Handy–Bessis bounds for a linear rotor in the potential 25 cos²θ + 3 cos³θ − 2 cos⁴θ, with M = 0

A linear rigid rotor at an angle θ to a field has H = J² + V, with V = 25 cos²θ + 3 cos³θ − 2 cos⁴θ, in units of its rotational constant. Its angular momentum about the field is M = 0, and J is not truncated. Bound the lowest level of this sector, E₀.

Bounds, including derived ones, are rounded outwards (lower ones down, upper ones up). Widths and widening factors come from the printed numbers, and keep two significant digits.

Let z = cos θ, with a prime for d/dz. The lowest state has no node, so μₜ = ∫zᵗψ dz are the moments of a positive measure. For a test function h, (H − E)h = R with
  R = (z² − 1)h″ + 2zh′ + (−2z⁴ + 3z³ + 25z² − E)h.
At E = E₀, ∫Rψ dz = 0. Taking h = zᵗ gives
  −2μₜ₊₄ + 3μₜ₊₃ + 25μₜ₊₂ + [t(t + 1) − E]μₜ − t(t − 1)μₜ₋₂ = 0
With μ₀ = 1, in terms of E, μ₁, μ₂ and μ₃,
  μ₄ = −0.5E + 12.5μ₂ + 1.5μ₃
  μ₅ = −0.75E + μ₁ − 0.5Eμ₁ + 18.75μ₂ + 14.75μ₃
  μ₆ = −1 − 7.375E + 1.5μ₁ − 0.75Eμ₁ + 187.375μ₂ − 0.5Eμ₂ + 40.875μ₃
  μ₇ = (−24 − 327E + 188μ₁ − 118Eμ₁ + 8247μ₂ − 12Eμ₂ + 4027μ₃ − 8Eμ₃)/16

Their Hankel matrix must be positive, also when weighted by 1 − z². For instance,
  μ₂μ₄ − μ₃² = −0.5Eμ₂ + 12.5μ₂² + 1.5μ₂μ₃ − μ₃² ≥ 0
Where that fails, some h has R > 0, which the integral above forbids at E₀. At E = 1.4,
  h = −z² + 1.3
  h′ = −2z
  h″ = −2
  R = 2z⁶ − 3z⁵ − 27.6z⁴ + 3.9z³ + 27.9z² + 0.18
R is positive for −1 < z < 1, with minimum 0.18 at z = 0. As h > 0 too, the local energy E + R/h exceeds E, and E₀ > 1.4 (Barta).
At E = 4,
  h = −z⁶ + 3z⁴ + 0.1z³ − 3.64z² − 0.14z + 1.81
  h′ = −6z⁵ + 12z³ + 0.3z² − 7.28z − 0.14
  h″ = −30z⁴ + 36z² + 0.6z − 7.28
  R = 2z¹⁰ − 3z⁹ − 31z⁸ + 8.8z⁷ + 44.58z⁶ − 8.14z⁵ − 17.04z⁴ + 2.73z³ + 1.97z² − 0.32z + 0.04
R is positive for −1 < z < 1, with minimum 0.028 at z ≈ 0.0770. Also h > 0, so E₀ > 4.
At E = 5.2,
  h = −z⁴ − 0.1z³ + 2z² + 0.1z − 0.94
  h′ = −4z³ − 0.3z² + 4z + 0.1
  h″ = −12z² − 0.6z + 4
  R = 2z⁸ − 2.8z⁷ − 29.3z⁶ + 3.3z⁵ + 37.38z⁴ − z³ − 9.9z² + 0.28z + 0.888
R is positive for −1 < z < 1, with minimum 0.064 at z ≈ −0.409. Here h changes sign at z ≈ −0.892 and 0.842. Kept only where h < 0, so that hR < 0, the test function is a trial state of energy below E, so E₀ < 5.2.
At E = 4.22,
  h = z⁶ − 3z⁴ − 0.1z³ + 3.8z² + 0.12z − 1.847
  h′ = 6z⁵ − 12z³ − 0.3z² + 7.6z + 0.12
  h″ = 30z⁴ − 36z² − 0.6z + 7.6
  R = −2z¹⁰ + 3z⁹ + 31z⁸ − 8.8z⁷ − 45.12z⁶ + 8.66z⁵ + 21.714z⁴ − 3.319z³ − 3.411z² + 0.3336z + 0.19434
R is positive for −1 < z < 1, with minimum 0.0026 at z ≈ −0.306. Here h < 0, so the local energy E + R/h is below E, and E₀ < 4.22.
The table has the best bounds found as more moments are used, each with an exactly checked h. Diagonalization guides the search for E. The interval's width is relative to the first excitation energy in this sector, E₁ − E₀ ≈ 8.40.

moments up to | matrix size | E₀ | width | seconds
z⁴ | 3 | [−0.1, 26.2] | 3.1 | 0.06
z⁶ | 4 | [1.6, 8.1] | 0.77 | 0.03
z⁸ | 5 | [3.69, 4.9] | 0.14 | 0.04
z¹⁰ | 6 | [4.04, 4.20] | 0.019 | 0.03
z¹² | 7 | [4.120, 4.135] | 0.0018 | 0.04
z¹⁴ | 8 | [4.1262, 4.1276] | 1.7×10⁻⁴ | 0.04
z¹⁶ | 9 | [4.126918, 4.127007] | 1.1×10⁻⁵ | 0.05
z²⁰ | 11 | [4.12695969, 4.12695992] | 2.7×10⁻⁸ | 0.08

With moments up to z¹⁰: leaving out the matrix weighted by 1 − z² widens the interval to [0.3, 39.8], by a factor of 250.

Perturbation theory about the free rotor multiplies its lowest state by 1 + h₁ + h₂ + …, with
  h₁ = (−45z − 238z² − 15z³ + 6z⁴)/60
  h₂ = (735525z + 811874z² + 432600z³ + 901572z⁴ + 101115z⁵ − 42875z⁶ − 2700z⁷ + 525z⁸)/189000
Its partial sums, of the terms as rounded, compare with the best bounds on E₀ as follows.

order | energy term | sum | (sum − nearer bound)/(E₁ − E₀)
0 and 1 | 119/15 ≈ 7.93 | 7.93 | 0.45
2 | −57991/6750 ≈ −8.59 | −0.66 | −0.57
3 | ≈ 9.27 | 8.61 | 0.53
4 | ≈ −8.19 | 0.42 | −0.44
5 | ≈ 10.85 | 11.27 | 0.85
6 | ≈ −17.04 | −5.77 | −1.2

Let E* be the lowest level for M = 1. With test functions (1 − z²)^(1/2) h,
  R = (z² − 1)h″ + 4zh′ + (−2z⁴ + 3z³ + 25z² + 2 − E)h
  −2μₜ₊₄ + 3μₜ₊₃ + 25μₜ₊₂ + [(t + 1)(t + 2) − E]μₜ − t(t − 1)μₜ₋₂ = 0
  μ₄ = 1 − 0.5E + 12.5μ₂ + 1.5μ₃
  μ₅ = 1.5 − 0.75E + 3μ₁ − 0.5Eμ₁ + 18.75μ₂ + 14.75μ₃
  μ₆ = 13.75 − 7.375E + 4.5μ₁ − 0.75Eμ₁ + 190.375μ₂ − 0.5Eμ₂ + 40.875μ₃
At E = 5,
  h = z⁴ − 1.7z² − 0.1z + 1.13
  h′ = 4z³ − 3.4z − 0.1
  h″ = 12z² − 3.4
  R = −2z⁸ + 3z⁷ + 28.4z⁶ − 4.9z⁵ − 20.06z⁴ + 0.89z³ + 4.35z² − 0.1z + 0.01
R is positive for −1 < z < 1, with minimum 0.0094 at z ≈ 0.0115. Also h > 0, so E* > 5.
At E = 5.8,
  h = −z⁴ + 2.4z² + 0.1z − 1.4
  h′ = −4z³ + 4.8z + 0.1
  h″ = −12z² + 4.8
  R = 2z⁸ − 3z⁷ − 29.8z⁶ + 7z⁵ + 38.9z⁴ − 1.7z³ − 8.12z² + 0.02z + 0.52
R is positive for −1 < z < 1, with minimum 0.024 at z ≈ 0.352. Here h changes sign at z ≈ 0.915, so E* < 5.8.
Moments up to z²⁰ put E* in [5.29156481, 5.29156486], and E* − E₀ in [1.16460489, 1.16460517].